Order of two Bloch levels at Z in a tetragonal lattice with space group P4/mmm

A particle in the infinite continuum has H = −∇² + V, with

V = −0.6 C₁ − 0.4 C₂
C₁ = cos z
C₂ = cos x cos z + cos y cos z

The coordinates are the phases bᵢ·r of the cell's reciprocal basis, so ∇² = ∂x² + ∂y² + 0.75∂z², with energies in units of ħ²b₁²/2m. Reciprocal vectors G = (h, j, l) have integer entries, and |G|² = h² + j² + 0.75l².

At Bloch vector k = (0, 0, 1/2), sector A is even under (x, y, z) → (−x, y, z), (y, x, z) and (x, y, −z). Sector B is even under (−x, y, z), and odd under (−y, −x, −z) and (−x, y, −z). Bound their lowest levels, E_A and E_B, and Δ = E_B − E_A.

Bounds are rounded outwards (lower ones down, upper ones up). Percentages, and bounds on Δ for this V, come from the printed numbers.

Term by term, V ≥ v = −(0.6×1 + 0.4×2) = −1.4.

Sector A has symmetrized waves of kinetic energy 0.1875, 1.1875, 1.6875, …, of which six are needed.

function | kinetic energy t | mean square
f₁ = cos(z/2) | 0.1875 | 1/2
f₂ = cos x cos(z/2) + cos y cos(z/2) | 1.1875 | 1/2
f₃ = cos(3z/2) | 1.6875 | 1/2
f₄ = cos x cos(3z/2) + cos y cos(3z/2) | 2.6875 | 1/2
f₅ = cos(5z/2) | 4.6875 | 1/2
f₆ = cos x cos(5z/2) + cos y cos(5z/2) | 5.6875 | 1/2

C₁f₁ = (1/2) f₁ + (1/2) f₃
C₂f₁ = (1/2) f₂ + (1/2) f₄
Vf₁ = −0.3 f₁ − 0.2 f₂ − 0.3 f₃ − 0.2 f₄
C₁f₃ = (1/2) f₁ + (1/2) f₅
C₂f₃ = (1/2) f₂ + (1/2) f₆
Vf₃ = −0.3 f₁ − 0.2 f₂ − 0.3 f₅ − 0.2 f₆

So f₁ has energy θ = 0.1875 − 0.3 = −0.1125, and squared couplings (after normalization) w₂ = 0.2² = 0.04, w₃ = 0.3² = 0.09 and w₄ = 0.2² = 0.04. Orthogonal to f₁ and f₃, H ≥ t + v ≥ 1.1875 − 1.4 = −0.2125. So E = −0.436 is a lower bound if the Schur complement of H − E on f₁ and f₃ is nonnegative. Each other function lowers that by at most the product of its couplings over t + v − E, which leaves 1/2 × [[a, b], [b, c]], with
a = 0.3235 − 0.04/0.2235 − 0.04/1.7235 ≥ 0.1213
c = 2.1235 − 0.04/0.2235 − 0.09/3.7235 − 0.04/4.7235 ≥ 1.9118
|b| = |−0.3 − 0.04/0.2235| ≤ 0.479
As a > 0 and ac ≥ b², E_A ≥ −0.436. From above, f₁ + u f₃ has energy (−0.1125 − 0.6 u + 1.6875 u²)/(1 + u²), and u = 0.16 gives E_A ≤ −0.161.

Sector B starts at t = 0.1875, 1.1875, 1.6875, …, of which six are needed.

function | t | mean square
g₁ = sin(z/2) | 0.1875 | 1/2
g₂ = cos x sin(z/2) + cos y sin(z/2) | 1.1875 | 1/2
g₃ = sin(3z/2) | 1.6875 | 1/2
g₄ = cos x sin(3z/2) + cos y sin(3z/2) | 2.6875 | 1/2
g₅ = sin(5z/2) | 4.6875 | 1/2
g₆ = cos x sin(5z/2) + cos y sin(5z/2) | 5.6875 | 1/2

C₁g₁ = −(1/2) g₁ + (1/2) g₃
C₂g₁ = −(1/2) g₂ + (1/2) g₄
Vg₁ = 0.3 g₁ + 0.2 g₂ − 0.3 g₃ − 0.2 g₄
C₁g₃ = (1/2) g₁ + (1/2) g₅
C₂g₃ = (1/2) g₂ + (1/2) g₆
Vg₃ = −0.3 g₁ − 0.2 g₂ − 0.3 g₅ − 0.2 g₆

Here θ = 0.1875 + 0.3 = 0.4875, and w₂ = 0.2² = 0.04, w₃ = 0.3² = 0.09 and w₄ = 0.2² = 0.04. Keeping g₁ and g₃, with E = −0.275 below 1.1875 − 1.4:
a = 0.7625 − 0.04/0.0625 − 0.04/1.5625 ≥ 0.0969
c = 1.9625 − 0.04/0.0625 − 0.09/3.5625 − 0.04/4.5625 ≥ 1.2884
|b| = |−0.3 + 0.04/0.0625| ≤ 0.34
As a > 0 and ac ≥ b², E_B ≥ −0.275. From above, g₁ + u g₃ has energy (0.4875 − 0.6 u + 1.6875 u²)/(1 + u²), and u = 0.24 gives E_B ≤ 0.417.

So far −0.114 ≤ Δ ≤ 0.853, which leaves the order open. Now let P project on a sector's n functions of least kinetic energy, listed above or not. Ritz's upper bound ignores the rest. Schur's lower bound keeps the couplings to them, but lowers V to −1.4 among them. Aronszajn's lowers W = V + 1.4 ≥ 0 to WP(PWP)⁻¹PW, and also bounds the second level, which Temple's inequality needs.

sector | n | Ritz (upper) | Schur | Aronszajn | Temple | (upper − best lower)/splitting | time
A | 1 | −0.11 | −0.44 | −0.40 | −5.51 | 47% | 4 ms
A | 3 | −0.209 | −0.258 | −0.253 | −0.295 | 7.1% | 4 ms
A | 7 | −0.2353 | −0.2381 | −0.2379 | −0.2456 | 0.42% | 4 ms
A | 17 | −0.2373656 | −0.2373740 | −0.2373737 | −0.2374388 | 0.0013% | 4 ms
B | 1 | 0.49 | −0.29 | −0.25 | no bound | 119% | 4 ms
B | 3 | 0.396 | 0.364 | 0.366 | 0.309 | 4.8% | 4 ms
B | 7 | 0.3843 | 0.3811 | 0.3813 | 0.3733 | 0.48% | 4 ms
B | 17 | 0.3821595 | 0.3821511 | 0.3821513 | 0.3820795 | 0.0013% | 5 ms

Hence 0.6195169 ≤ Δ ≤ 0.6195332, and A is lower. Among all the levels at this k (uncertified), E_A is band 1 and E_B is band 2.

First-order perturbation theory gives Δ = 0.6. Second order gives −0.1125 − 0.04/1 − 0.09/1.5 − 0.04/2.5 ≈ −0.2285 for A, which is provably too high, by about 1.4% of |Δ|. For B it gives 0.4875 − 0.04/1 − 0.09/1.5 − 0.04/2.5 ≈ 0.3715, which is provably too low, by about 1.7% of |Δ|.

With λV in place of V, second order predicts Δ ≈ 0.6 λ.

λ | predicted | certified Δ
−1 | −0.600 | [−0.620, −0.619]
0.25 | 0.150 | [0.150, 0.151]
0.5 | 0.300 | [0.302, 0.303]
1 | 0.600 | [0.619, 0.620]
2 | 1.20 | [1.28, 1.29]
4 | 2.40 | [2.34, 2.35]